Delsarte–Yudin and Cohn–Woo three-point bounds for 50 axes on ℝP⁹ with the Riesz repulsion 1/r²

N = 50 undirected axes in ℝ¹⁰ act as classical particles. Two at an angle θ have the distance r = sin θ. The energy E sums 1/r² over all 1225 pairs, and E₀ is its minimum.

Bounds are rounded outwards (lower ones down, upper ones up). The percentages that pairs and triples leave or close come from the printed bounds.

With t = cos²θ, a pair has f(t) = 1/(1 − t). The zonal polynomials of ℝP⁹ are P₁ = (10t − 1)/9, P₂ = (56t² − 24t + 1)/33, P₃ = (1344t³ − 1120t² + 210t − 5)/429, P₄ = (8448t⁴ − 10752t³ + 4032t² − 448t + 7)/1287, … By the addition theorem, each structure factor S_k = 1 + (1/25) Σ_pairs P_k(t) is a sum of squares. For h = Σ c_k P_k,
E = 1250 c₀ − 25 h(1) + Σ_pairs (f − h) + 25 Σ_(k≥1) c_k S_k,
so E₀ ≥ 1250 c₀ − 25 h(1) if h ≤ f and c₁, c₂, … ≥ 0.

Where should h touch f? The uniform moments are ⟨t^j⟩ = 1/10, 1/40, … If S₁ to S_m vanished, a particle's 49 partners would have Σ t^j = 50⟨t^j⟩ − 1 = 4, 1/4, … up to j = m. Rule m, the Gauss or Radau quadrature for these sums, puts w partners at each root t of a polynomial. As f's derivatives are nonnegative, its Hermite interpolant there is an h ≤ f. Each has c_k ≥ 0, and proves E₀ ≥ 25 Σ w f. The last column is the rule's own 1 + Σ w P_(m+1)(t), which no real configuration can make negative. All entries are calculated from the unrounded t and w.
m | polynomial | t (w) | f(t) | lower bound | S_(m+1)
1 | 49t − 4 | 0.082 (49) | 1.089 | 1333.88 | 0.13
At m = 2 the rule needs w = −15 at t = 0. Rule 1 has S₃ = 1.6, S₄ = 0.69, S₅ = 1.1, S₆ = 0.98, S₇ = 0.98, and nothing negative up to k = 12, so by duality those degrees add nothing.

The tangent at t = 0.08 is, to 5 decimals,
h = 1.08696 + 1.18147(t − 0.08)
= 0.99244 + 1.18147t
= 1.11059 + 1.06333 P₁.
Here f − h = (t − 0.08)² f⁽²⁾(ξ)/2 ≥ 0, h(1) = 2.1739 and E₀ ≥ 1333.8.

Rule 1 needs equiangular axes with Σ_z (x·z)(z·y) = 5 x·y. Among the 48 triangles on a pair, positive minus negative products of cosines would number 3/√t = 10.5, so 29.25 would be positive, which isn't an integer. About one particle, each of its partners would see others at azimuthal cosines 0.222 (×29.25), −0.4 (×18.75), so (from the unrounded values) their structure factors on S⁸ would start 0, 0, 0.17, 0.12, 1.81, 1.56.

For three distinct particles x, y, z let u = x·y, v = x·z, p = y·z − uv and q = (1 − u²)(1 − v²). The zonal polynomials of the azimuths about x become Q₀ = 1, Q₁ = p, Q₂ = (9p² − q)/8, Q₃ = (11p³ − 3pq)/8, Q₄ = (143p⁴ − 66p²q + 3q²)/80, Q₅ = (39p⁵ − 26p³q + 3pq²)/16, … Averaged over triples, for i, j of the parity of k, M_k[i, j] = 48⟨u^i v^j Q_k⟩ + ⟨u^(i+j) (1 − u²)^k⟩ is positive semidefinite, by the same addition theorem, and the Gram determinant requires q ≥ p². A semidefinite program adds this up to total degree D, and interval arithmetic verifies its bound (D = 20 lost precision and is left out).
D | moments | nearest shells t (w) with w > 0.06, uncertified | lower bound | seconds
8 | 14 | 0.08 (49) | no gain | 0.2
12 | 33 | 0.08 (49) | no gain | 0.7
16 | 63 | 0.08 (49) | no gain | 1.8

The best of 1000 numerical descents has, numerically, 7 kinds of site, with t from 0.003 to 0.163. Its verified energy gives 1333.88 ≤ E₀ ≤ 1335.63. Random positions average 1400.00, so the correlation energy (the amount that the upper bound saves) is 64.37. Pairs alone leave 2.7% of the correlation energy. Triples close 0% of that at D = 8, 0% at D = 12 and 0% at D = 16, leaving 2.7%.